Band bottom of a hexagonal array of antidots with space group P3̄m1

A particle in the infinite continuum has H = −∇²/(4π²) + V. The cell is spanned by two unit vectors 120° apart and a perpendicular one of length 1.6. With centres in fractional coordinates, V = 1.5 in balls of radius 0.33 centred at (1/3, 2/3, 0.3) and (2/3, 1/3, 0.7); and V = 0 elsewhere. Bound its least energy E₀.

Bounds are rounded outwards (lower ones down, upper ones up), and each term in a sum's upper bound is rounded up. Percentage widths come from the printed numbers.

The balls fill f = 2×(4π/3)×0.33³/(1.6×√3/2) ≈ 0.217275 of the cell. So ⟨V⟩ ≈ 0.3259, its variance is σ² ≈ 0.3826, and 0 ≤ E₀ ≤ 0.326. Wave vectors are listed in the reciprocal basis, so exp(2πi G·r) is periodic for integers G = (h, j, l), and |G|² = (4/3)[h² + hj + j² + (75/256)l²]. The ground state is periodic, and every wave but the constant has kinetic energy t = |G|² ≥ 0.390625. Temple's bound is ⟨V⟩ − σ²/(0.390625 − ⟨V⟩) ≥ −5.59, no better than min V. Capping all those t at 0.390625 lowers H to 0.390625 + V minus 0.390625 times the projector on the constant. So E is a lower bound if 0.390625 + V − E is positive, with harmonic mean at least 0.390625. At E = 0.069 that mean is 1/(0.217275/1.821625 + 0.782725/0.321625) ≈ 0.3917.

The Fourier coefficients are V(G) = V f F S, where F = 3(sin x − x cos x)/x³ at x = 2π|G| × radius, and S is the mean of exp(−2πi G·r) over the centres. Let w sum |V(G)|² over a set of equivalent G, so that by Parseval the w total σ². Off the constant, H ≥ t, so by the Schur complement any E below 0.390625 with Σ w/(t − E) ≤ ⟨V⟩ − E is a lower bound. Try E = 0.085, with F and w calculated from unrounded values:

G | count | t | x | F | S | w | w/(t − 0.085) ≤
(0, 0, 1) | 2 | 25/64 | 1.30 | 0.842 | −0.309 | 0.01438 | 0.0471
(1, 0, 0) | 6 | 4/3 | 2.39 | 0.532 | −0.5 | 0.04517 | 0.0362
(0, 0, 2) | 2 | 1.5625 | 2.59 | 0.471 | −0.809 | 0.03082 | 0.0209
(1, 0, 1) | 6 | 331/192 | 2.72 | 0.430 | −0.669 | 0.05282 | 0.0323
(0, 1, 1) | 6 | 331/192 | 2.72 | 0.430 | 0.978 | 0.1129 | 0.0689
(1, 0, 2) | 6 | 139/48 | 3.53 | 0.197 | 0.914 | 0.02073 | 0.0074
(0, 1, 2) | 6 | 139/48 | 3.53 | 0.197 | −0.105 | 0.000271 | 0.0001
(0, 0, 3) | 2 | 225/64 | 3.89 | 0.111 | 0.809 | 0.00172 | 0.0006

The remaining 0.104, or 27% of σ², has t ≥ 4 and adds at most 0.0266. The total, 0.2401, is under ⟨V⟩ − E ≥ 0.2409, so E₀ ≥ 0.085, which beats 0.069.

Now keep all waves below t = Λ, and write [g] for a function's matrix in them. Schur's bound subtracts ([V²] − [V]²)/(Λ − E) from [V]. Capping the kinetic energy at Λ replaces [V] by [1/(Λ + V − E)]⁻¹ − Λ + E, since a positive g is at least [1/g]⁻¹. Either way, E is a lower bound if t plus that matrix has no eigenvalue below E.

waves | Λ | Ritz (upper) | Schur | capped | width/(⟨V⟩ − E₀) | time
1 | 0.391 | 0.33 | −0.27 | 0.06 | 203% | 11 ms
23 | 2.90 | 0.198 | 0.172 | 0.179 | 14% | 11 ms
43 | 4.39 | 0.197 | 0.180 | 0.184 | 9.8% | 14 ms
135 | 8.85 | 0.1943 | 0.1891 | 0.1895 | 3.6% | 58 ms
391 | 52/3 | 0.1933 | 0.1912 | 0.1913 | 1.5% | 0.4 s
989 | 31.1 | 0.19282 | 0.19202 | 0.19204 | 0.59% | 4.2 s

So 0.19204 ≤ E₀ ≤ 0.19282. The table's percentages take ⟨V⟩ − E₀ as 0.13308. From 135 waves on, the width falls about as Λ^−1.4. The Ritz state has kinetic energy 0.083, and 7.3% of its weight in the balls, which fill 22%.

Second-order perturbation theory has Σw/t ≈ 0.0368 + 0.0339 + 0.0197 + 0.0306 + 0.0655 + 0.0072 + 0.0001 + 0.0005, plus at most 0.0260. Its energy, in [0.105, 0.132], is provably too low.

At other strengths:

V scaled by | ⟨V⟩ | capped, one wave | E₀ from 391 waves
−1 | −0.326 | −1.215 | [−0.5988, −0.5943]
0.25 | 0.081 | 0.044 | [0.0700, 0.0703]
1 | 0.326 | 0.069 | [0.1913, 0.1933]
4 | 1.304 | 0.080 | [0.331, 0.343]